Matching powers in a factorization for a linear rotor in an axial field

(a) A linear rotor has H = L² + V with V = −3 cos θ − 3 cos²θ − cos³θ − (1/4) cos⁴θ, in units of its rotational constant. E₀ is its lowest energy with L_z = 1. Choose the factorization so as to cancel as much of V as possible. Does it give E₀ exactly?
(b) As in (a), with V = −6 cos θ − 6 cos²θ − 2 cos³θ − (1/4) cos⁴θ.

Bounds are rounded outwards (lower ones down, upper ones up). Gaps and percentages come from the rounded numbers as printed.

(a) Writing ψ = f(θ) sin θ e^(iϕ) turns H into −∇² + V on f, where ∇²f = f″ + 3f′ cot θ, with weight sin³θ, and V gains the constant 2. With c = cos θ ∈ [−1, 1] and the constant 2 included, V = −c⁴/4 − c³ − 3c² − 3c + 2.

For real W(θ), integrating ‖f′ + Wf‖² by parts gives H = A†A + U, with A = d/dθ + W and U = V + div W − W², where div W = W′ + 3W cot θ. As A†A ≥ 0, E₀ ≥ inf U, and a number lies under U if the difference can be written with no negative term. Take W = (ac + b) sin θ, and cancel the coefficients in U of
  c⁴: a² − 1/4 = 0, take a = 1/2
  c³: 2ab − 1 = b − 1 = 0, so b = 1

With W = (c/2 + 1) sin θ,
  div W = 5c²/2 + 4c − 1/2 and W² = −c⁴/4 − c³ − 3c²/4 + c + 1
  U = c²/4 + 1/2
  U − 1/2 = c²/4 ≥ 0
so E₀ ≥ 1/2 = 0.5, though not with equality, as U isn't constant.

It pays to cancel less. For W = (c/2 + 29/30) sin θ,
  div W = 5c²/2 + 58c/15 − 1/2 and W² = −c⁴/4 − 29c³/30 − 154c²/225 + 29c/30 + 841/900
  U = −c³/30 + 83c²/450 − c/10 + 509/900
  U − 11/20 = −c³/30 + 83c²/450 − c/10 + 7/450 = (c − 1/3)²(187/1350 − c/30) + (16/675)(c − 1/12)² ≥ 0
so E₀ ≥ 11/20 = 0.55.

Upper bound. The mean energy of any trial state is at least E₀. Take f = 1 + c, so that f′ = −sin θ. Averaging over the normalized measure, ⟨cⁿ⁺²⟩/⟨cⁿ⟩ = (n + 1)/(n + 5) and odd moments vanish, so ⟨c²⟩ = 1/5, ⟨c⁴⟩ = 3/35 and ⟨c⁶⟩ = 1/21. Then
  norm = ⟨c² + 2c + 1⟩ = 1/5 + 1 = 6/5
  kinetic = ⟨−c² + 1⟩ = −1/5 + 1 = 4/5
  potential = ⟨−c⁶/4 − 3c⁵/2 − 21c⁴/4 − 10c³ − 7c² + c + 2⟩ = −1/84 − 9/20 − 7/5 + 2 = 29/210
and E₀ ≤ (4/5 + 29/210)/(6/5) = 197/252 < 0.782.

A more flexible state does better. Take f = 1 + c + 2c²/3, so that f′ = (−4c/3 − 1) sin θ. With ⟨c⁸⟩ = 1/33 as well,
  norm = ⟨4c⁴/9 + 4c³/3 + 7c²/3 + 2c + 1⟩ = 4/105 + 7/15 + 1 = 158/105
  kinetic = ⟨−16c⁴/9 − 8c³/3 + 7c²/9 + 8c/3 + 1⟩ = −16/105 + 7/45 + 1 = 316/315
  potential = ⟨−c⁸/9 − 7c⁷/9 − 13c⁶/4 − 49c⁵/6 − 445c⁴/36 − 34c³/3 − 13c²/3 + c + 2⟩ = −1/297 − 13/84 − 89/84 − 13/15 + 2 = −1753/20790
and E₀ ≤ (316/315 − 1753/20790)/(158/105) = 19103/31284 < 0.611.

So 0.550 ≤ E₀ ≤ 0.611, a gap of 0.78% of the height above the bottom of the well (7.83). Numerically (uncertified) E₀ ≈ 0.5769. On the same scale the lower bounds 0.500 and 0.550 miss it by 0.98% and 0.34%, and the upper bounds 0.782 and 0.611 by 2.6% and 0.44%.

(b) With c = cos θ ∈ [−1, 1] and the constant 2 included, V = −c⁴/4 − 2c³ − 6c² − 6c + 2.

Take W = (ac + b) sin θ, and cancel the coefficients in U of
  c⁴: a² − 1/4 = 0, take a = 1/2
  c³: 2ab − 2 = b − 2 = 0, so b = 2

With W = (c/2 + 2) sin θ,
  div W = 5c²/2 + 8c − 1/2 and W² = −c⁴/4 − 2c³ − 15c²/4 + 2c + 4
  U = c²/4 − 5/2
  U + 5/2 = c²/4 ≥ 0
so E₀ ≥ −5/2 = −2.5, though not with equality, as U isn't constant.

It pays to cancel less. For W = (c/2 + 59/30) sin θ,
  div W = 5c²/2 + 118c/15 − 1/2 and W² = −c⁴/4 − 59c³/30 − 814c²/225 + 59c/30 + 3481/900
  U = −c³/30 + 53c²/450 − c/10 − 2131/900
  U + 12/5 = −c³/30 + 53c²/450 − c/10 + 29/900 = (9/116)(c − 29/45)² + c²(1049/26100 − c/30) ≥ 0
so E₀ ≥ −12/5 = −2.4.

Upper bound. Take f = 1 + 2c, so that f′ = −2 sin θ. Averaging over the normalized measure, ⟨cⁿ⁺²⟩/⟨cⁿ⟩ = (n + 1)/(n + 5) and odd moments vanish, so ⟨c²⟩ = 1/5, ⟨c⁴⟩ = 3/35 and ⟨c⁶⟩ = 1/21. Then
  norm = ⟨4c² + 4c + 1⟩ = 4/5 + 1 = 9/5
  kinetic = ⟨−4c² + 4⟩ = −4/5 + 4 = 16/5
  potential = ⟨−c⁶ − 9c⁵ − 129c⁴/4 − 50c³ − 22c² + 2c + 2⟩ = −1/21 − 387/140 − 22/5 + 2 = −2189/420
and E₀ ≤ (16/5 − 2189/420)/(9/5) = −845/756 < −1.11.

A more flexible state does better. Take f = 1 + 2c + 2c², so that f′ = (−4c − 2) sin θ. With ⟨c⁸⟩ = 1/33 as well,
  norm = ⟨4c⁴ + 8c³ + 8c² + 4c + 1⟩ = 12/35 + 8/5 + 1 = 103/35
  kinetic = ⟨−16c⁴ − 16c³ + 12c² + 16c + 4⟩ = −48/35 + 12/5 + 4 = 176/35
  potential = ⟨−c⁸ − 10c⁷ − 42c⁶ − 89c⁵ − 385c⁴/4 − 58c³ − 14c² + 2c + 2⟩ = −1/33 − 2 − 33/4 − 14/5 + 2 = −7313/660
and E₀ ≤ (176/35 − 7313/660)/(103/35) < −2.05.

So −2.40 ≤ E₀ ≤ −2.05, a gap of 2.9% of the height above the bottom of the well (11.9). Numerically (uncertified) E₀ ≈ −2.387. On the same scale the lower bounds −2.50 and −2.40 miss it by 0.95% and 0.11%, and the upper bounds −1.11 and −2.05 by 11% and 2.8%.